Order of two Bloch levels at K in a hexagonal lattice with space group P6₃/mmc

A particle in the infinite continuum has H = −∇² + V, with

V = 0.3 C₁ + 0.2 C₂
C₁ = cos 2z
C₂ = [sin x − sin y − sin(x − y)] sin 3z

The coordinates are the phases bᵢ·r of the cell's reciprocal basis, so ∇² = ∂x² + ∂x∂y + ∂y² + 0.25∂z², with energies in units of ħ²b₁²/2m. Reciprocal vectors G = (h, j, l) have integer entries, and |G|² = h² + hj + j² + 0.25l².

At Bloch vectors ±k, with k = (1/3, 1/3, 0), sector A is even under (x, y, z) → (x, y, −z + π) and (x, x − y, z), and odd under (−x, −x + y, z + π). Sector B is even under (−x, −x + y, z + π) and (x, y, −z + π), and odd under (−x + y, y, z). Bound their lowest levels, E_A and E_B, and Δ = E_B − E_A.

Bounds are rounded outwards (lower ones down, upper ones up). Percentages and bounds on Δ come from the printed numbers.

Term by term V ≥ −(0.3×1 + 0.2×3) = −0.9, and subdividing the cell proves V ≥ v = −0.82.

Sector A has symmetrized waves of kinetic energy 1/3, 7/12, 7/12, …, of which 21 are needed.

function | kinetic energy t | mean square
f₁ = sin(2x/3 − y/3) + sin(x/3 + y/3) | 1/3 | 1
f₂ = cos(2x/3 − y/3) sin z + cos(x/3 + y/3) sin z | 7/12 | 1/2
f₃ = cos(x/3 − 2y/3) sin z | 7/12 | 1/4
f₄ = sin(2x/3 − y/3) cos 2z + sin(x/3 + y/3) cos 2z | 4/3 | 1/2
f₅ = cos(4x/3 − 2y/3) sin z + cos(2x/3 + 2y/3) sin z | 19/12 | 1/2
f₆ = cos(2x/3 − 4y/3) sin z | 19/12 | 1/4
f₇ = cos(5x/3 − y/3) sin z + cos(4x/3 + y/3) sin z | 31/12 | 1/2
f₈ = cos(5x/3 − 4y/3) sin z + cos(x/3 + 4y/3) sin z | 31/12 | 1/2
f₉ = cos(2x/3 − y/3) sin 3z + cos(x/3 + y/3) sin 3z | 31/12 | 1/2
f₁₀ = cos(x/3 − 2y/3) sin 3z | 31/12 | 1/4
f₁₁ = cos(4x/3 − 2y/3) sin 3z + cos(2x/3 + 2y/3) sin 3z | 43/12 | 1/2
f₁₂ = cos(2x/3 − 4y/3) sin 3z | 43/12 | 1/4
f₁₃ = sin(2x/3 − y/3) cos 4z + sin(x/3 + y/3) cos 4z | 13/3 | 1/2
f₁₄ = cos(5x/3 − y/3) sin 3z + cos(4x/3 + y/3) sin 3z | 55/12 | 1/2
f₁₅ = cos(5x/3 − 4y/3) sin 3z + cos(x/3 + 4y/3) sin 3z | 55/12 | 1/2
f₁₆ = cos(2x/3 − y/3) sin 5z + cos(x/3 + y/3) sin 5z | 79/12 | 1/2
f₁₇ = cos(x/3 − 2y/3) sin 5z | 79/12 | 1/4
f₁₈ = cos(4x/3 − 2y/3) sin 5z + cos(2x/3 + 2y/3) sin 5z | 91/12 | 1/2
f₁₉ = cos(2x/3 − 4y/3) sin 5z | 91/12 | 1/4
f₂₀ = cos(5x/3 − y/3) sin 5z + cos(4x/3 + y/3) sin 5z | 103/12 | 1/2
f₂₁ = cos(5x/3 − 4y/3) sin 5z + cos(x/3 + 4y/3) sin 5z | 103/12 | 1/2

C₁f₁ = f₄
C₂f₁ = (1/2) f₉ − f₁₀ + (1/2) f₁₁ − f₁₂ − (1/2) f₁₄ + (1/2) f₁₅
Vf₁ = 0.3 f₄ + 0.1 f₉ − 0.2 f₁₀ + 0.1 f₁₁ − 0.2 f₁₂ − 0.1 f₁₄ + 0.1 f₁₅
C₁f₄ = (1/2) f₁ + (1/2) f₁₃
C₂f₄ = (1/4) f₂ − (1/2) f₃ + (1/4) f₅ − (1/2) f₆ − (1/4) f₇ + (1/4) f₈ + (1/4) f₁₆ − (1/2) f₁₇ + (1/4) f₁₈ − (1/2) f₁₉ − (1/4) f₂₀ + (1/4) f₂₁
Vf₄ = 0.15 f₁ + 0.05 f₂ − 0.1 f₃ + 0.05 f₅ − 0.1 f₆ − 0.05 f₇ + 0.05 f₈ + 0.15 f₁₃ + 0.05 f₁₆ − 0.1 f₁₇ + 0.05 f₁₈ − 0.1 f₁₉ − 0.05 f₂₀ + 0.05 f₂₁

So f₁ has energy θ = 1/3, and squared couplings (after normalization) w₄ = 0.3²/2 = 0.045, w₉ = 0.1²/2 = 0.005, w₁₀ = 0.2²/4 = 0.01, w₁₁ = 0.1²/2 = 0.005, w₁₂ = 0.2²/4 = 0.01, w₁₄ = 0.1²/2 = 0.005 and w₁₅ = 0.1²/2 = 0.005. Orthogonal to f₁ and f₄, H ≥ t + v ≥ 7/12 − 0.82 = −71/300. So E = −0.242 is a lower bound if the Schur complement of H − E on f₁ and f₄ is nonnegative. Each other function lowers that by at most the product of its couplings over t + v − E, which leaves [[a, b], [b, c]], with
a = 863/1500 − 0.015/(752/375) − 0.015/(1127/375) − 0.01/(1502/375) ≥ 0.5603
c = 2363/3000 − 0.00375/(2/375) − 0.00375/(377/375) − 0.0025/(752/375) − 0.01125/(5633/1500) − 0.00375/(2252/375) − 0.00375/(2627/375) − 0.0025/(3002/375) ≥ 0.075
b = 0.15
As a > 0 and ac ≥ b², E_A ≥ −0.242. From above, f₁ + u f₄ has energy (1/3 + 0.3 u + (2/3) u²)/(1 + 0.5 u²), and u = −0.29 gives E_A ≤ 0.291.

Sector B starts at t = 1/3, 4/3, 4/3, …, of which six are needed.

function | t | mean square
g₁ = sin(2x/3 − y/3) − sin(x/3 − 2y/3) − sin(x/3 + y/3) | 1/3 | 3/2
g₂ = [sin(2x/3 − y/3) − sin(x/3 − 2y/3) − sin(x/3 + y/3)] cos 2z | 4/3 | 3/4
g₃ = [cos(5x/3 − 4y/3) − cos(5x/3 − y/3) − cos(4x/3 − 5y/3) + cos(4x/3 + y/3) + cos(x/3 − 5y/3) − cos(x/3 + 4y/3)] sin z | 31/12 | 3/2
g₄ = [sin(2x/3 − y/3) − sin(x/3 − 2y/3) − sin(x/3 + y/3)] cos 4z | 13/3 | 3/4
g₅ = [cos(5x/3 − 4y/3) − cos(5x/3 − y/3) − cos(4x/3 − 5y/3) + cos(4x/3 + y/3) + cos(x/3 − 5y/3) − cos(x/3 + 4y/3)] sin 3z | 55/12 | 3/2
g₆ = [cos(5x/3 − 4y/3) − cos(5x/3 − y/3) − cos(4x/3 − 5y/3) + cos(4x/3 + y/3) + cos(x/3 − 5y/3) − cos(x/3 + 4y/3)] sin 5z | 103/12 | 3/2

C₁g₁ = g₂
C₂g₁ = (1/2) g₅
Vg₁ = 0.3 g₂ + 0.1 g₅
C₁g₂ = (1/2) g₁ + (1/2) g₄
C₂g₂ = (1/4) g₃ + (1/4) g₆
Vg₂ = 0.15 g₁ + 0.05 g₃ + 0.15 g₄ + 0.05 g₆

Here θ = 1/3, and w₂ = 0.3²/2 = 0.045 and w₅ = 0.1² = 0.01. Keeping g₁ and g₂, with E = 0.286 below 4/3 − 0.82:
a = 71/1500 − 0.01/(1304/375) ≥ 0.0444
c = 1571/3000 − 0.0025/(554/375) − 0.01125/(4841/1500) − 0.0025/(2804/375) ≥ 0.5181
b = 0.15
As a > 0 and ac ≥ b², E_B ≥ 0.286. From above, g₁ + u g₂ has energy (1/3 + 0.3 u + (2/3) u²)/(1 + 0.5 u²), and u = −0.29 gives E_B ≤ 0.291.

So far −0.005 ≤ Δ ≤ 0.533, which leaves the order open. Now let P project on a sector's n functions of least kinetic energy, listed above or not. Ritz's upper bound ignores the rest. Schur's lower bound keeps the couplings to them, but lowers V to −0.82 among them. Aronszajn's lowers W = V + 0.82 ≥ 0 to WP(PWP)⁻¹PW, and also bounds the second level, which Temple's inequality needs.

sector | n | Ritz (upper) | Schur | Aronszajn | Temple | (upper − best lower)/splitting | time
A | 1 | 0.34 | −0.24 | −0.24 | no bound | 3540% | 4 ms
A | 3 | 0.34 | 0.16 | 0.19 | −0.91 | 916% | 4 ms
A | 7 | 0.288 | 0.263 | 0.265 | −0.114 | 140% | 4 ms
A | 16 | 0.2789 | 0.2690 | 0.2694 | 0.0591 | 58% | 6 ms
A | 36 | 0.27148 | 0.27110 | 0.27111 | 0.25515 | 2.3% | 8 ms
A | 81 | 0.271163 | 0.271150 | 0.271150 | 0.270229 | 0.079% | 19 ms
A | 185 | 0.27115125 | 0.27115118 | 0.27115118 | 0.27114280 | 0.00043% | 72 ms
B | 1 | 0.34 | 0.19 | 0.20 | 0.02 | 854% | 4 ms
B | 3 | 0.2902 | 0.2869 | 0.2870 | 0.2782 | 20% | 4 ms
B | 7 | 0.2902 | 0.2869 | 0.2870 | 0.2791 | 20% | 4 ms
B | 17 | 0.287576 | 0.287531 | 0.287531 | 0.287241 | 0.27% | 5 ms
B | 38 | 0.28753577 | 0.28753527 | 0.28753528 | 0.28752932 | 0.0030% | 6 ms
B | 84 | 0.28753531 | 0.28753530 | 0.28753530 | 0.28753525 | 6.1×10⁻⁵% | 16 ms

Hence 0.01638405 ≤ Δ ≤ 0.01638413, and A is lower. Among all the levels at this k (uncertified), E_A is shared by bands 1 and 2 and E_B is band 3.

First-order perturbation theory gives Δ = 0, missing the splitting. Second order gives 1/3 − 0.045/1 − 0.015/2.25 − 0.015/3.25 − 0.01/4.25 ≈ 0.27470 for A, which is provably too high, by about 22% of |Δ|. For B it gives 1/3 − 0.045/1 − 0.01/4.25 ≈ 0.28598, which is provably too low, by about 9.5% of |Δ|.

Against E_A ≈ 0.27115, at n = 7 the Ritz value, 0.28777, is 0.01662 too high and the Schur bound, 0.26390, is 0.00725 too low. The omitted part of the state has mean kinetic energy 3.0 and mean potential −0.07 (uncertified), where the bound assumes −0.82. Giving every omitted function the least of their kinetic energies, 7/3, makes the Schur bound 0.24811, which multiplies its error by 3.2. Using the floor −0.9 instead makes the Schur bound 0.26272, which multiplies its error by 1.2.